The saturation field of the Hubbard model on the sawtooth chain

Spin-½ electrons move on an infinite one-dimensional lattice with sites A and B in each cell. Each cell's bonds, with the far end's cell offset in brackets, are of two types:
  α (base): A–A(1), with t = 1
  β (teeth): A–B, B–A(1), with t = 0.7
Coordination numbers are 4 for A, and 2 for B.

  H = −Σ_bonds t T_ij + Σ_sites U d_i,

with T_ij = Σ_σ (c†_iσ c_jσ + h.c.), n_i = n_i↑ + n_i↓ and d_i = n_i↑ n_i↓. Here U = 5. There is n = 1 electron per site. A field adds −ω times the total Sᶻ. What is the least ω = ω_c at which the state with all spins up is a ground state?

Bounds are rounded outwards (lower ones down, upper ones up), and Lanczos's values of Δ up. Percentages come from the printed bounds.

A lower bound on ω_c. The polarized state cannot hop, and is an eigenstate of H with energy 0 per site. If one flipped spin changes H by Δ, a dilute gas of them wins for ω < −Δ. Apply S⁻_A, summed over the cells R with phase exp(ikR) at k = π. Lanczos's recursion from this state has the diagonal elements 0, 5, 5, 5, 5 and squared couplings 9.96, 86501/12450, ≈4.5138, ≈5.9642. Numbers marked ≈ are rounded from exact fractions, which the later steps use. Two vectors give Δ = 2.5 − √(6.25 + 9.96) ≤ −1.5261, and further ones −1.7433, −1.7689 and −1.7732.
A larger basis has every configuration, up to translation, that H reaches in a few steps from a flip within one site. With 96 of them, the lowest Δ is about −0.779 at k = 0, −0.819 at π/6, −0.957 at π/3, −1.206 at π/2, −1.487 at 2π/3, −1.697 at 5π/6 and −1.774 at π. At k = π the proved bounds are:
steps | configurations | ω_c is at least
1 | 8 | 1.5788
2 | 16 | 1.7489
3 | 24 | 1.7708
4 | 32 | 1.7737
6 | 48 | 1.7741
Going on to 96 configurations adds nothing at this precision.
The flip can also fall apart. A hole at k = π changes H by at most −2.0000, and a distant down electron at k = 0 by at most 2.2796, which together prove nothing.

An upper bound. Spread the terms of one cell of H − ωSᶻ − μ Σ n_i over equivalent places in a cluster operator h, or in several (I, II, …). The whole is then a positive sum of symmetric copies of these, so if all spins up is lowest in each, it is an exact ground state. The table has the least ω for which this was proved, with each type of term's total shared equally and with the shares optimized. In equal sharing, each of several clusters counts once for every symmetric copy that it has per cell. Sites are named by position, so B1 is site B of cell 1.
row | sites | bonds | equal weights | optimized | excess over 1.7741 | seconds
(a) | A0 A1; A0 B0 | 1α; 1β | 5.882 | 3.311 | 87% | 0.1
(b) | A0 B0 A1 | 1α 2β | 2.569 | 2.569 | 45% | <0.1
(c) | A0 B0 A1 A2 | 2α 2β | 2.594 | 2.108 | 19% | 0.2
(d) | A0 B0 A1 B1 | 1α 3β | 2.697 | 2.568 | 45% | 0.2
(e) | A0 B0 A1 B1 A2 | 2α 4β | 2.548 | 2.085 | 18% | 0.2
(f) | A0 B0 A1 B1 A2 A3 | 3α 4β | 2.519 | 1.918 | 8.1% | 1
(g) | A0 B0 A1 B1 A2 B2 | 2α 5β | 2.564 | 2.084 | 17% | 0.8
(h) | A0 B0 A1 B1 A2 B2 A3 | 3α 6β | 2.426 | 1.902 | 7.2% | 3

Row (a), with sites numbered from 1 as listed, has bonds α 12 in I and β 12 in II. At ω = 3.32 and μ = 2.5, take
  h on I = −T_12 + 5.195(d_1 + d_2)/2 − 2.598(n_1 + n_2)/2 − 2.177(Sᶻ_1 + Sᶻ_2)/2.
  h on II = −1.4 T_12 − 0.195 d_1 + 5 d_2 + 0.098 n_1 − 2.5 n_2 − 1.143 Sᶻ_1 − 3.32 Sᶻ_2.
All spins up has −3.6865 and −4.6335. With Sᶻ lower by ½, 1, 3/2, … the lowest levels exceed that by about 0.84, 0.003, 1.93, 2.18 on I; 0.002, 0.005, 2.96, 4.46 on II. So ω_c ≤ 3.32. The table's 3.311 has a separate certificate, not shown, with less rounded coefficients.

Row (b) has bonds α 13, β 12 23. At ω = 2.57 and μ = 0.716, take
  h = −T_13 − 1.4(T_12 + T_23)/2 + 5(d_1 + d_3)/2 + 5 d_2 − 0.716(n_1 + n_3)/2 − 0.716 n_2 − 2.57(Sᶻ_1 + Sᶻ_3)/2 − 2.57 Sᶻ_2.
All spins up has −4.002. The levels exceed that by about 0.0005, 0.001, 0.37, 2.01, 3.86, 5.14. So ω_c ≤ 2.57. The table's 2.569 has a separate certificate.

Row (c) has bonds α 13 34, β 12 23. At ω = 2.11 and μ = 1.438, take
  h = −0.532 T_13 − 0.468 T_34 − 0.659 T_12 − 0.741 T_23 + 0.785 d_1 + 3.723 d_3 + 0.492 d_4 + 5 d_2 − 0.03 n_1 − 1.408 n_3 − 1.438 n_2 − 0.653 Sᶻ_1 − 1.055 Sᶻ_3 − 0.402 Sᶻ_4 − 2.11 Sᶻ_2.
All spins up has −4.986. The levels exceed that by about 0.0006, 0.001, 0.01, 0.30, 0.82, 1.56, 3.51, 4.22. So ω_c ≤ 2.11. The table's 2.108 has a separate certificate.

Row (f) has bonds α 13 35 56, β 12 23 34 45. At ω = 1.92 and μ = 1.842, take
  h = −0.27 T_13 − 0.501 T_35 − 0.229 T_56 − 0.229 T_12 − 0.295 T_23 − 0.442 T_34 − 0.434 T_45 + 0.185 d_1 + 2.544 d_3 + 2.173 d_5 + 0.098 d_6 + 1.745 d_2 + 3.255 d_4 + 0.021 n_1 − 1.012 n_3 − 0.878 n_5 + 0.027 n_6 − 0.578 n_2 − 1.264 n_4 − 0.277 Sᶻ_1 − 0.785 Sᶻ_3 − 0.679 Sᶻ_5 − 0.179 Sᶻ_6 − 0.816 Sᶻ_2 − 1.104 Sᶻ_4.
All spins up has −5.604. The levels exceed that by about 0.0002, 0.0007, 0.001, 0.09, 0.24, 0.46, 0.89, 1.31, 1.97, 2.39, 3.52, 3.84. So ω_c ≤ 1.92. The table's 1.918 has a separate certificate.

Row (h) is best, and equal weights reach only 2.426. Result: 1.7741 ≤ ω_c ≤ 1.902. So no larger complex can lie more than 0.1279 per flip below the best of the trial states. The upper bound comes from row (h), by a separate certificate that is not shown.